# A lower bound for every wave function made of electron pairs in fixed orbitals: one C–H σ bond and one Li–C σ bond of methyllithium with its C–H5 bond stretched to 2.75 Å

Methyllithium (CH₃Li, SMILES [Li]C), with its C–H5 bond stretched from 1.09 to 2.75 Å. Bond lengths in Å: Li–C 1.92. We keep 4 electrons in 4 localized RHF/cc-pVDZ orbitals, and freeze the other 8. Filled in the mean field: 1 = σ(C–H5), 2 = σ(Li–C). Empty: 3 = σ*(Li–C), 4 = σ*(C–H5). Only h_pp and the Coulomb and exchange integrals are kept, as no others matter below.

H = Σ h_pq E_pq + ½ Σ (pq|rs) (E_pq E_rs − δ_qr E_ps), where E_pq = a†_p↑ a_q↑ + a†_p↓ a_q↓. It is defined by these rounded integrals, in units of 10 millihartree, with h_pq = h_qp and (pq|rs) = (qp|rs) = (rs|pq). Any others are zero.
h11 = −111, h22 = −154, h33 = −72, h44 = −126
(11|11) = 38, (11|22) = 25, (11|33) = 20, (11|44) = 34, (22|22) = 60, (22|33) = 31, (22|44) = 44, (33|33) = 23, (33|44) = 26, (44|44) = 49
(12|12) = 1, (13|13) = 1, (14|14) = 12, (23|23) = 5, (24|24) = 4, (34|34) = 2

Proved bounds are rounded outwards, the gaps between them come from the printed numbers, and a number after “at most” is rounded up. Means, estimates and other approximate numbers below are rounded one at a time, so a list of them can miss its exact total in the last digit, and one that shows as zero may just be small.

Let E be the lowest energy of 4 electrons among states in which each of these orbitals is either empty or doubly occupied (seniority zero). They include perfect pairing, the antisymmetrized geminal power and pair coupled cluster in these orbitals, so a lower bound on E limits the expectation value of H in any of those wave functions.

## Pairs as hard-core bosons

Let b_p = a_p↓ a_p↑ and N_p = b_p†b_p, which is 0 or 1. The b of different orbitals commute, and b_p b_p† = 1 − N_p. On these states
H = Σ_p (2 h_pp + (pp|pp)) N_p + Σ_{p<q} (4 (pp|qq) − 2 K_pq) N_p N_q + Σ_{p<q} K_pq (b_p†b_q + b_q†b_p),
with K_pq = (pq|pq). Count departures from the mean-field state Φ by x_i = 1 − N_i for its filled orbitals and x_a = N_a for its empty ones. Then the first two sums are
D = −334 + 86 x1 + 150 x2 + 71 x3 + 77 x4 + 98 x1x2 − 78 x1x3 − 112 x1x4 − 114 x2x3 − 168 x2x4 + 100 x3x4

## A trial state

Moving a pair from i to a raises D by some Δ. If that were the only excitation, it would have the amplitude −t, with t = K/(Δ/2 + √(Δ²/4 + K²)), and would lower the energy by K t. These are the main ones.

| i → a | K | Δ | t | K t |
| --- | --- | --- | --- | --- |
| 1 → 3 | 1 | 79 | 0.013 | 0.01 |
| 1 → 4 | 12 | 51 | 0.2235 | 2.68 |
| 2 → 3 | 5 | 107 | 0.0466 | 0.23 |
| 2 → 4 | 4 | 59 | 0.067 | 0.27 |

Tuning the amplitudes numerically for the lowest energy gives
ψ = exp(−0.01 b3†b1 − 0.22 b4†b1 − 0.05 b3†b2 − 0.06 b4†b2) Φ.
Summing exactly over its 6 configurations gives ⟨x⟩ ≈ (0.046, 0.006, 0.003, 0.049). D has the mean −331.183 and the hops −5.947, both rounded up, so E ≤ −337.13.

## A nearly linear bound on D

The squares will need a positive multiple of each x, so first get rid of most of D's products. They are large, but they are nearly those of the square of the total charge. With y_i = −x_i and y_a = x_a, the sum Σ y is zero, so we may subtract (Σ λ_p y_p)(Σ y). That takes λ_p + λ_q from the coefficient of each y_p y_q, and λ_p from that of x_p, as x² = x. If every y_p y_q had the same coefficient, taking each λ to be half of it would remove them all. In general we tune the λ numerically for the best final bound, together with the bounds on the products that remain. That tuning allows the square of any combination of the b, or of the b†, and not only the simpler squares in the next section. Tuning the λ, with general squares and nothing rounded, reaches a lower bound of about −337.33 (computed, not proved). With
λ = (26, 72, 42, 86),
D = −334 + 60 x1 + 78 x2 + 29 x3 − 9 x4 − 10 x1x3 − 10 x2x4 − 28 x3x4
Drop the positive products. Bound each negative one by its own x, using x_p (1 − x_q) ≥ 0:
−10 x1x3 ≥ −10 x3, −10 x2x4 ≥ −10 x2, −28 x3x4 ≥ −28 x3
That leaves
D ≥ −334 + 60 x1 + 68 x2 − 9 x3 − 9 x4

## Squares that vanish to first order

To first order in its amplitudes, a state like ψ is annihilated by B_i = b_i† + Σ_a t_ia b_a† and by B_a = b_a + Σ_i t_ia b_i. Subtract Σ z_p B_p†B_p from H. That removes the hop between i and a exactly if t_ia = K_ia/(z_i + z_a). The squares of the B also contain z_p x_p + r_p (1 − x_p), where r_p = Σ_q z_q t_pq², which we round up, and the r are what lowers the bound. A hop c between two filled or two empty orbitals becomes a square when |c| (x_p + x_q) is added, so that is taken from the x too. The z should be as large as all this allows. Subtracting μ Σ y trades the filled orbitals' coefficients against the empty ones'. The numerically tuned value μ = −36 leaves room for
z = (24.9, 31.7, 25.5, 26.7)
B1 = b1† + (1/50.4) b3† + (12/51.6) b4†
B2 = b2† + (5/57.2) b3† + (4/58.4) b4†
B3 = b3 + (1/50.4) b1 + (5/57.2) b2
B4 = b4 + (12/51.6) b1 + (4/58.4) b2

The squares' cross terms also change the hops between two filled or two empty orbitals, to c = K_pq − Σ_s z_s t_ps t_qs. The table below adds up their unrounded sizes for each orbital, and rounds up. The c are about
0.53 for 1–2, 1.70 for 3–4

| orbital | coefficient of x, with μ | z | r | sizes of its leftover hops | what is left |
| --- | --- | --- | --- | --- | --- |
| 1 | 24 | 24.9 | 1.455 | 0.54 | 0.015 |
| 2 | 32 | 31.7 | 0.321 | 0.54 | 0.081 |
| 3 | 27 | 25.5 | 0.253 | 1.7 | 0.053 |
| 4 | 27 | 26.7 | 1.496 | 1.7 | 0.096 |

No leftover is negative. Hence E ≥ −334 − 1.455 − 0.321 − 0.253 − 1.496 = −337.525.

The lower bound is at most 0.40 below the upper bound. Evaluating each nonnegative part in ψ shows where that slack lies.

| part | slack |
| --- | --- |
| the squares for the filled orbitals | 0.06 |
| the squares for the empty orbitals | 0.07 |
| the squares for the leftover hops | 0.15 |
| the products that were dropped or bounded | 0.12 |
| the leftover terms in x, and rounding | 0.01 |
| rounding of the total and of the rows above | −0.01 |

## Putting the other hops to work

A hop K between two filled or two empty orbitals was paid for by the plain square of b_p + b_q or its adjoint, which doesn't vanish on ψ. Use the square of B_p + B_q instead. It pays for part of the main hops as well, and should win back up to about K Σ_s (t_ps + t_qs)².

| hop | K | estimated gain |
| --- | --- | --- |
| 1–2 | 1 | 0.10 |
| 3–4 | 2 | 0.18 |

Do this for 1–2 and 3–4. So subtract Σ Z_pq B_p†B_q, where the matrix Z has z on its diagonal and these K off it, and is positive definite. The amplitudes must now solve Σ_j Z_ij t_ja + Σ_b t_ib Z_ba = K_ia, and r_p = Σ t_pq Z_qs t_sp. With μ = −35, take
z = (25.9, 32.8, 25.9, 27.1)
B1 = b1† + 0.009 b3† + 0.2249 b4†
B2 = b2† + 0.083 b3† + 0.0603 b4†
B3 = b3 + 0.009 b1 + 0.083 b2
B4 = b4 + 0.2249 b1 + 0.0603 b2

The squares' cross terms also change the hops between two filled or two empty orbitals, to c = K_pq − Z_pq − Σ t_ps Z_su t_uq. The table below adds up their unrounded sizes for each orbital, and rounds up. The c are about
−0.43 for 1–2, −0.24 for 3–4

| orbital | coefficient of x, with μ | z | r | sizes of its leftover hops | what is left |
| --- | --- | --- | --- | --- | --- |
| 1 | 25 | 25.9 | 1.381 | 0.43 | 0.051 |
| 2 | 33 | 32.8 | 0.297 | 0.43 | 0.067 |
| 3 | 26 | 25.9 | 0.23 | 0.24 | 0.09 |
| 4 | 26 | 27.1 | 1.457 | 0.24 | 0.117 |

No leftover is negative. Rounding the amplitudes leaves hops between filled and empty orbitals whose sizes add up to at most 0.008. Hence E ≥ −334 − 1.381 − 0.297 − 0.23 − 1.457 − 0.008 = −337.373.

The lower bound is at most 0.25 below the upper bound. Evaluating each nonnegative part in ψ shows where that slack lies.

| part | slack |
| --- | --- |
| the squares for the filled orbitals | 0.04 |
| the squares for the empty orbitals | 0.05 |
| the squares for the leftover hops | 0.02 |
| the products that were dropped or bounded | 0.12 |
| the leftover terms in x, and rounding | 0.02 |

## Result

So, rounding outwards, −337.38 ≤ E ≤ −337.13 is proved for this Hamiltonian. The window is 0.25 wide (about 2.5 millihartree), against the 3.13 by which the upper bound lies below the mean-field determinant. Diagonalizing in floating point gives E ≈ −337.14, which isn't part of the proof.